Exactly solvable pieces for the mixed-spin (1/2, 5/2) Heisenberg model on a bond-depleted simple cubic lattice, J = (−1, 1, 3/4, 1/2)

Spins 1/2 (A sites) and 5/2 (B sites) sit on an infinite simple cubic lattice with 1/4 of its bonds removed. Its 3D cell has four sites (A1, A2, B1, B2), and A1(1,0,0) is A1 shifted by (1,0,0) cells. Each cell's nine bonds form four symmetry classes:
class 1, J₁ = −1: A1–A1(1,0,0), A2–A2(1,0,0) (making chains)
class 2, J₂ = 1: A1–B1, A1–B1(0,−1,0), A2–B2, A2–B2(0,1,0) (making chains)
class 3, J₃ = 3/4: A1–B2, A2–B1 (making dimers)
class 4, J₄ = 1/2: A1–A2(0,0,1) (making dimers)
H = Σ J Sᵢ·Sⱼ counts each bond once, with ħ = 1. Bound the ground-state energy per site, e.

Decimal bounds are rounded outwards (lower ones down, upper ones up). Gaps and percentages come from the printed numbers.

Let cₖ be the mean of ⟨S·S⟩ over class k. The classes have 1/2, 1, 1/2 and 1/4 bonds per site, so e = −(1/2)c₁ + c₂ + (3/8)c₃ + (1/8)c₄. An operator inequality on a small piece, averaged over its symmetry copies, constrains c₁, c₂, c₃ and c₄ in any state. Minimizing e under such constraints gives a lower bound. A piece's sites are numbered as listed, and a sum of spins shares its letter with its quantum number.

Single bonds allow −3/4 ≤ c₁, c₄ ≤ 1/4 for spins 1/2 and 1/2 and −7/4 ≤ c₂, c₃ ≤ 5/4 for spins 1/2 and 5/2, so e ≥ −21/8, with the optimum c = (1/4, −7/4, −7/4, −3/4).

Stars.
(a) On the three-arm star {A1, B1, B2, B1(0,−1,0)}, K = S₂+S₃+S₄ and T = S₁+K give S₁·K = (1/2)T(T+1) − (1/2)K(K+1) − 3/8, with minimum −17/4 at (K, T) = (15/2, 7) (next −15/4 at (13/2, 6), then −13/4 at (11/2, 5)). Its bonds 1–2, 1–4 (class 2) and 1–3 (class 3) give 2c₂ + c₃ ≥ −17/4, which the last optimum's −21/4 violates.
(b) On the three-arm star {A1, A2(0,0,1), B1, B1(0,−1,0)}, K = S₂+S₃+S₄ and T = S₁+K give S₁·K = (1/2)T(T+1) − (1/2)K(K+1) − 3/8, with minimum −13/4 at (K, T) = (11/2, 5) (next −11/4 at (9/2, 4), then −9/4 at (7/2, 3)). Its bonds 1–3, 1–4 (class 2) and 1–2 (class 4) give 2c₂ + c₄ ≥ −13/4, which the last optimum's −17/4 violates.
By c₁ ≤ 1/4, (a) and (b), e = (1/2)(−c₁) + (3/8)(2c₂ + c₃) + (1/8)(2c₂ + c₄) ≥ −1/8 − 51/32 − 13/32 = −17/8, now at c = (1/4, −3/2, −5/4, −1/4).

Complete multipartite pieces.
(c) On the square {A1, A2, B1, B2} (opposite corners first), K = S₁+S₂, L = S₃+S₄ and T = K+L give K·L = (1/2)T(T+1) − (1/2)L(L+1) − (1/2)K(K+1), with minimum −6 at (K, L, T) = (1, 5, 4) (next −5 at (1, 4, 3)). Its bonds 1–3, 2–4 (class 2) and 1–4, 2–3 (class 3) give 2c₂ + 2c₃ ≥ −6, which the last optimum's −11/2 satisfies.
They gain nothing, as c = (1/4, −3/2, −5/4, −1/4) still satisfies both inequalities kept for these pieces. The other is 2c₁ + 2c₄ ≥ −2, from equal weights on the square {A1, A2(1,0,1), A1(1,0,0), A2(0,0,1)} (opposite corners first).

Trial states give upper bounds.
Put B1 and B2 down and A1 and A2 up, reversing with each step along the third axis. Then 0 of 2, 4 of 4, 2 of 2 and 1 of 1 bonds are antiparallel, so c = (1/4, −5/4, −5/4, −1/4) and e ≤ −15/8 = −1.875.
On each antiparallel bond of class 2 or 3, with i up and j down, now apply exp(−2iθ SˣᵢSʸⱼ), and write s = sin θ, u = cos θ. These gates commute, and a partner of spin S shortens a site's mean spin by u^(2S). Summing 2S over a site's partners gives m = 15 (A1, A2) and 3 (B1, B2). With g = uᵐ⁻¹, a gated bond's ⟨S·S⟩ is multiplied by gᵢgⱼ + s(gᵢ + gⱼ), and any other's by u^(2S) for each partner that its ends don't share:
  c₁ = (1/4)u³⁰
  c₂ = −(5/4)u¹⁶ − (5/4)su² − (5/4)su¹⁴
  c₃ = −(5/4)u¹⁶ − (5/4)su² − (5/4)su¹⁴
  c₄ = −(1/4)u³⁰
At s = 0.1, c ≈ (0.2150, −1.3937, −1.3937, −0.2150) and e ≤ −2.0507.

Each row keeps the pieces above it, except in the last column. Gaps run from the exact fractions above to the −2.0507 of the gated state, relative to its magnitude.
pieces added | inequalities kept for these pieces (the strongest for each left side) | e ≥ | gap | e ≥ from these and single bonds
single bonds | 8 | −2.6250 | 28% | −2.6250
stars | 28 | −2.1250 | 3.6% | −2.1250
complete multipartite pieces | 2 | −2.1250 | 3.6% | −2.4375
The last column also rests on:
  for complete multipartite pieces, e = (1/2)(−c₁) + (5/8)c₂ + (1/8)c₄ + (3/16)(2c₂ + 2c₃) ≥ −1/8 − 35/32 − 3/32 − 9/8 = −39/16
Of the inequalities kept in all rows together, 26 aren't printed above, as no bound in the table needs them.

So −2.1250 ≤ e ≤ −2.0507. The gated state leaves slack 0.0350 in c₁ ≤ 1/4, 0.0689 in (a) and 0.2476 in (b). Multiplied by 1/2, 3/8 and 1/8, that is 24%, 35% and 42% of the gap of 0.0743 (101% in all, owing to rounding). With e ≤ −2.0507, single bonds and the lettered inequalities force c₁ ≥ 0.101; c₂ ≤ −1.175; c₃ ≤ −0.551.

Varying J₂ alone also uses:
  2c₂ ≥ −3, from equal weights on the two-arm star {A1, B1, B1(0,−1,0)}
  c₃ + c₄ ≥ −2, from equal weights on the two-arm star {A1, A2(0,0,1), B2}
  2c₂ + c₃ + c₄ ≥ −9/2, from equal weights on the four-arm star {A1, A2(0,0,1), B1, B2, B1(0,−1,0)}
The bound is then a broken line:
J₂ | optimal c | e ≥
0 to 3/4 | (1/4, −5/4, −7/4, −1/4) | −13/16 − (5/4)J₂
3/4 to 2 | (1/4, −3/2, −5/4, −1/4) | −5/8 − (3/2)J₂